Barta's bound for the XY model on a 7-site fragment of the square lattice

For 7 spins 1/2, H = Σ (SᵢˣSⱼˣ + SᵢʸSⱼʸ) over 8 bonds: 1–2, 1–3, 2–4, 3–4, 3–6, 4–5, 4–7, 6–7. Bound the lowest energy E with total Sᶻ = 1/2, and the step from E to the lowest energy with Sᶻ = 3/2.

Bounds are rounded outwards (lower ones down, upper ones up) unless marked “about”, and the stars' minima are rounded down. Errors and the step's range come from the printed bounds.

Rotating the sublattice {1,4,6} by π about z (Marshall) makes every exchange element −1/2, so E ≥ min Hψ/ψ for any ψ > 0 on the 35 configurations with 3 spins down. If a counts antiparallel bonds, ψ = 1 has Hψ/ψ = −0.5a. As a is at most 8 and averages 8×2×3×4/(7×6) = 32/7, −4 ≤ E ≤ −2.285.

Take ψ = tᵃ with t = 1.14. Exchanging an antiparallel bond's spins adds −½t^(the change in a) to the diagonal energy. The worst configuration at each a:
a | configurations | down spins of the worst | Hψ/ψ
8 | 1 | {1,4,6} | −½(2t⁻² + 3t⁻³ + 2t⁻⁴ + t⁻⁵) ≥ −2.634
7 | 1 | {2,3,7} | −½(4t⁻² + 3t⁻³) ≥ −2.552
6 | 4 | {2,4,6} | −½(t² + 3t⁻¹ + 2t⁻²) ≥ −2.736
5 | 12 | {2,3,4} | −½(t² + 2t + 1 + t⁻¹) ≥ −2.729
4 | 10 | {2,4,7} | −½(t³ + 2t² + t) ≥ −2.611
3 | 7 | {1,3,6} | −½(t⁵ + 2t²) ≥ −2.263
So E ≥ −2.736. Raising t worsens the row a = 5, and lowering it a = 6. Numerically, those values of a hold 38% and 18% of the true state's weight.

For comparison, a star of d bonds with Sᶻ = m has its lowest level at −Δ/4 − ½√((d+1)²/4 + (Δ² − 1)m²) if |m| ≤ (d − 1)/2, where Δ = 0 is the zz coupling. Its polarized states, at Δd/4, lie higher. H is the sum of the stars of 2 and 4 bonds around {1,4,6}, with the minima −½√(1.5² − 1×0.5²) and −½√(2.5² − 1×0.5²), so E ≥ −2×0.708 − 1.225 = −2.641.

The eigenvector certifies −2.46027 ≤ E ≤ −2.46026. Barta's and Rayleigh's bounds, each optimized, with parameters counted after symmetry and errors relative to that upper end:
  tᵃ (1 parameter): −2.733 (11%) and −2.418 (1.7%)
  a factor per bond and site (9 parameters): −2.554 (3.8%) and −2.4555 (0.19%)
  + pairs at distance 2 (12 parameters): −2.479 (0.76%) and −2.45997 (0.012%)
  + all pairs (12 parameters): −2.479 (0.76%) and −2.45997 (0.012%)
Rayleigh's best t is about 1.190, and at its unrounded value Barta's bound is about −2.9.

With 2 spins down, such functions give [−2.063403, −2.063402]. So by them alone the step lies between −2.063403 + 2.45997 = 0.396567 and −2.063402 + 2.479 = 0.415598. That sector's eigenvector certifies [−2.063403, −2.063402], and the two eigenvectors narrow the difference to [0.396857, 0.396868].